An electron and a repulsive charge in a spherical cavity: local-energy bounds

In effective atomic units, H = −½∇² + 1/r acts in the 3D continuum region r < 4, with ψ = 0 at r = 4. Bound E, the lowest level with ℓ = 0, from both sides. Levels are counted within that sector.

Bounds, including intermediate ones, are rounded outwards (lower ones down, upper ones up). Gaps and shortfalls come from the printed numbers.

Since 1/r ≥ 0.25, and the lowest level without it is at least 0.3084, E ≥ 0.5584.

Put r = 4x and write the radial function as f(x). On 0 < x < 1,
  Hf = [−x f″ − 2f′ + 8f]/(32x).
The boundary condition is f(1) = 0. If f > 0 inside, E lies between the extremes of the local energy e = Hf/f (Barta). For e to stay finite, f needs f′(0) = 4f(0) (the cusp) and f″(1) = −2f′(1).

For f = a₀ + a₁x + a₂x² + a₃x³ that means 4a₀ − a₁ = 0, a₀ + a₁ + a₂ + a₃ = 0 and a₁ + 3a₂ + 6a₃ = 0, so f = 3 + 12x − 26x² + 11x³ = (1 − x)(3 + 15x − 11x²). Then e = (63 − 22x)/(24 + 120x − 88x²), which is least near x = 0.86 and greatest at x = 0, so 0.70 ≤ E ≤ 2.625.

Degree 4 allows:
  f = (1 − x)(1 + 5x + 7x² − 8x³) = 1 + 4x + 2x² − 15x³ + 8x⁴,
  f′ = 4 + 4x − 45x² + 32x³,
  f″ = 4 − 90x + 96x²,
  32x·Hf = 20x + 196x² − 280x³ + 64x⁴,
  e = (5 + 54x − 16x²)/(8 + 40x + 56x² − 64x³).
Expand both polynomials in x^j(1 − x)^(3 − j):
j | numerator | denominator | ratio
0 | 5 | 8 | 0.625
1 | 69 | 64 | 1.078
2 | 107 | 160 | 0.669
3 | 43 | 40 | 1.075
The denominators are positive, so f has no other zero and e is a weighted mean of the ratios. Rows 0 and 1, rounded outwards, prove 0.625 ≤ E ≤ 1.079.

Degree 8 does better:
  f = (1 − x)(6 + 30x + 35x² − 16x³ − 40x⁴ − 14x⁵ + 39x⁶ − 12x⁷) = 6 + 24x + 5x² − 51x³ − 24x⁴ + 26x⁵ + 53x⁶ − 51x⁷ + 12x⁸,
  f′ = 24 + 10x − 153x² − 96x³ + 130x⁴ + 318x⁵ − 357x⁶ + 96x⁷,
  f″ = 10 − 306x − 288x² + 520x³ + 1590x⁴ − 2142x⁵ + 672x⁶,
  32x·Hf = 162x + 652x² + 72x³ − 972x⁴ − 2018x⁵ + 3280x⁶ − 1272x⁷ + 96x⁸,
  e = (81 + 407x + 443x² − 43x³ − 1052x⁴ + 588x⁵ − 48x⁶)/(96 + 480x + 560x² − 256x³ − 640x⁴ − 224x⁵ + 624x⁶ − 192x⁷).
Expand both polynomials in x^j(1 − x)^(7 − j):
j | numerator | denominator | ratio
0 | 81 | 96 | 0.84375
1 | 974 | 1152 | 0.84549
2 | 4586 | 5456 | 0.84054
3 | 11112 | 13104 | 0.84799
4 | 14181 | 16896 | 0.83931
5 | 9410 | 11136 | 0.84501
6 | 3024 | 3584 | 0.84375
7 | 376 | 448 | 0.83929
Rows 7 and 3, rounded outwards, prove 0.83928 ≤ E ≤ 0.84799. Subdivision sharpens that to 0.83928 ≤ E ≤ 0.84413, with e least at x = 1.

The next level in the sector is Δ ≈ 1.11 higher. Polynomials fitted to flatten e about a numerical solution's energy, checked exactly, give:
degree | lower | upper | gap/Δ | seconds
5 | 0.76 | 0.95 | 0.17 | 0.006
7 | 0.8402 | 0.8466 | 0.0058 | 0.009
9 | 0.84312 | 0.84327 | 1.4e-4 | 0.01
11 | 0.8431934 | 0.8431957 | 2.1e-6 | 0.02
14 | 0.8431945262 | 0.8431945274 | 1.1e-9 | 0.03

At E ≈ 0.8432 the eigenfunction's series begins 1 + 4x + 0.836x² − 8.44x³ − 4.50x⁴ + 6.39x⁵, and f/6 begins 1 + 4x + 0.833x² − 8.5x³ − 4x⁴ + 4.33x⁵. The printed f of degree 8 has ⟨r⟩ ≈ 2.315, against 2.316 for the eigenfunction (both uncertified). Its bounds are 0.0044 Δ apart, while its mean energy is only 7.3e-8 Δ above E (from unrounded values). The comparison bound falls short of the best upper bound by 0.26 Δ (potential's minimum).

Local-energy bounds on the same level as the outer wall moves:
outer wall's r | lower | upper
2.8 | 1.4174 | 1.4175
3.6 | 0.9807 | 0.9808
4 | 0.8431 | 0.8432
5.2 | 0.5831 | 0.5832